The monomer–dimer gas on a two-dimensional net with coordination 2 and 4

The infinite net has sites A, B, C and D in each cell (r₁,r₂). The bonds are A–B, A–C(−1,0), B–C, B–D, B–D(0,−1), C–D, C–D(0,−1) and their translates, where a bare letter means cell 0. Dimers cover bonds, no two sharing a site, with activity z = 2. Bound the pressure p = lim (ln Z)/N per site.

Bounds are rounded outwards (lower ones down, upper ones up). Gaps and percentages come from the printed numbers.

By Heilmann–Lieb the matching polynomial's roots are real, with squares x ≤ 4(4 − 1) = 12. So p is the mean of g(x) = ½ ln(1 + 2x), whose derivatives alternate in sign. By Godsil, ⟨xᵏ⟩ counts closed walks of length 2k on the tree of self-avoiding paths.

From A, the paths of 1, 2, … steps number 2, 6, 18, 42, 90, and the closed walks of 2, 4, … steps 2, 2² + 2×3 = 10, 2³ + 2×2×6 + 2×3² + 18 = 68, then 526 and 4332.
From B or C, the paths of 1, 2, … steps number 4, 10, 24, 54, 124, and the closed walks of 2, 4, … steps 4, 4² + 1 + 3×3 = 26, 4³ + 2×4×10 + 1² + 3×3² + 24 = 196, then 1582 and 13272.
From D, the paths of 1, 2, … steps number 4, 12, 24, 52, 124, and the closed walks of 2, 4, … steps 4, 4² + 4×3 = 28, 4³ + 2×4×12 + 4×3² + 24 = 220, then 1816 and 15428.
With two rings of 3 bonds per cell, the mean first departs from that on the tree of all non-reversing paths at k = 3: 173 − 6×2/4 = 170.

For k = 0, 1, …, the moments mₖ = ⟨xᵏ⟩ begin 1, 7/2, 45/2, 170, 2753/2, 11576, 99723, 873628. The means of (12 − x)xᵏ begin 17/2, 39/2, 100, 1327/2, 4942, 39189.

A Gauss, Radau or Lobatto rule replaces the spectrum by a few weighted nodes with the same moments up to order K, fixing none, one or both ends of x's range as nodes. The others are the roots of a polynomial that is orthogonal under the weight which vanishes at those ends. The rule integrates a Hermite interpolant of g, whose remainder has one sign, so rules with a node at 0 give lower bounds and the others upper bounds.
K = 1: Lobatto gives (17/24) g(0) + (7/24) g(12), so p ≥ 0.469.
   Gauss gives g(7/2), so p ≤ 1.040.
K = 2: Radau gives (41/90) g(0) + (49/90) g(45/7), so p ≥ 0.715.
   Radau gives (289/330) g(39/17) + (41/330) g(12) ≈ 0.7534 + 0.2000, so p ≤ 0.954.
K = 3: Lobatto gives 0.3915 g(0) + 0.5533 g(200/39) + (355/6432) g(12) ≈ 0 + 0.6698 + 0.0888, so p ≥ 0.758.
   Gauss, from the roots of 41x² − 365x + 355, gives 0.6424 g(1.111) + 0.3576 g(7.791) ≈ 0.376 + 0.502, so p ≤ 0.878.
K = 4: Radau, from the roots of 355x² − 3971x + 8285, gives 0.28654 g(0) + 0.44372 g(2.775) + 0.26974 g(8.411) ≈ 0 + 0.417 + 0.388, so p ≥ 0.805.
   Radau, from the roots of 1879x² − 14759x + 11753, gives 0.58936 g(0.8993) + 0.38808 g(6.955) + 0.022562 g(12) ≈ 0.3033 + 0.5243 + 0.0363, so p ≤ 0.864.
K = 5: Lobatto, from the roots of 11753x² − 120076x + 215871, gives 0.2581 g(0) + 0.4299 g(2.328) + 0.3028 g(7.888) + 0.009244 g(12) ≈ 0 + 0.372 + 0.427 + 0.015, so p ≥ 0.814.
   Gauss, from the roots of 4748x³ − 65087x² + 217427x − 103697, gives 0.4759 g(0.5702) + 0.3106 g(4.367) + 0.2135 g(8.771) ≈ 0.1811 + 0.3534 + 0.3117, so p ≤ 0.847.
K = 6: Radau, from the roots of 103697x³ − 1675343x² + 7587998x − 8188733, gives 0.2073 g(0) + 0.3788 g(1.571) + 0.2401 g(5.583) + 0.1738 g(9.002) ≈ 0 + 0.269 + 0.300 + 0.256, so p ≥ 0.825.
   Radau, from the roots of 1337443x³ − 16990537x² + 50693002x − 20806267, gives 0.4415 g(0.4868) + 0.30956 g(3.7937) + 0.24523 g(8.4232) + 0.003756 g(12) ≈ 0.1501 + 0.3328 + 0.3534 + 0.0060, so p ≤ 0.843.

Gaps are relative to the last row's midpoint, p ≈ 0.833, and some odd K are skipped.
K | p ≥ | p ≤ | gap/p
6 | 0.825 | 0.843 | 2.2%
7 | 0.8272 | 0.8370 | 1.2%
8 | 0.8301 | 0.8358 | 0.68%
10 | 0.8317 | 0.8336 | 0.23%
12 | 0.83225 | 0.83290 | 0.078%
14 | 0.83243 | 0.83267 | 0.029%
16 | 0.832499 | 0.832582 | 0.010%
These rules and 16 exact moments took 0.3 s. The Mayer series begins 7/2 − 45/2 + 680/3 − 2753 ≈ −2545, with growing terms. Over a range of z, K = 8 gives:
z | p ≥ | p ≤
1/2 | 0.41823 | 0.41836
1 | 0.6067 | 0.6079
2 | 0.8301 | 0.8358
4 | 1.079 | 1.099
8 | 1.347 | 1.390
20 | 1.715 | 1.808

The covered share of the sites is ρ = ⟨zx/(1 + zx)⟩. Its derivatives in x alternate too, and the rules without the top node are Padé approximants. These are the first few.
ρ ≤ 7z/(2 + 7z) = 0.8750
ρ ≥ 49z/(14 + 90z) ≥ 0.5051
ρ ≤ (287z + 710z²)/(82 + 730z + 710z²) ≤ 0.7791
ρ ≥ (2485z + 11822z²)/(710 + 7942z + 16570z²) ≥ 0.6305
ρ ≤ (33236z + 241949z² + 207394z³)/(9496 + 130174z + 434854z² + 207394z³) ≤ 0.7343
K = 16 gives 0.69680 ≤ ρ ≤ 0.69743. The Bethe approximation, which ignores rings, gives p ≈ 0.8351, and that lies 0.30% of p above the upper bound.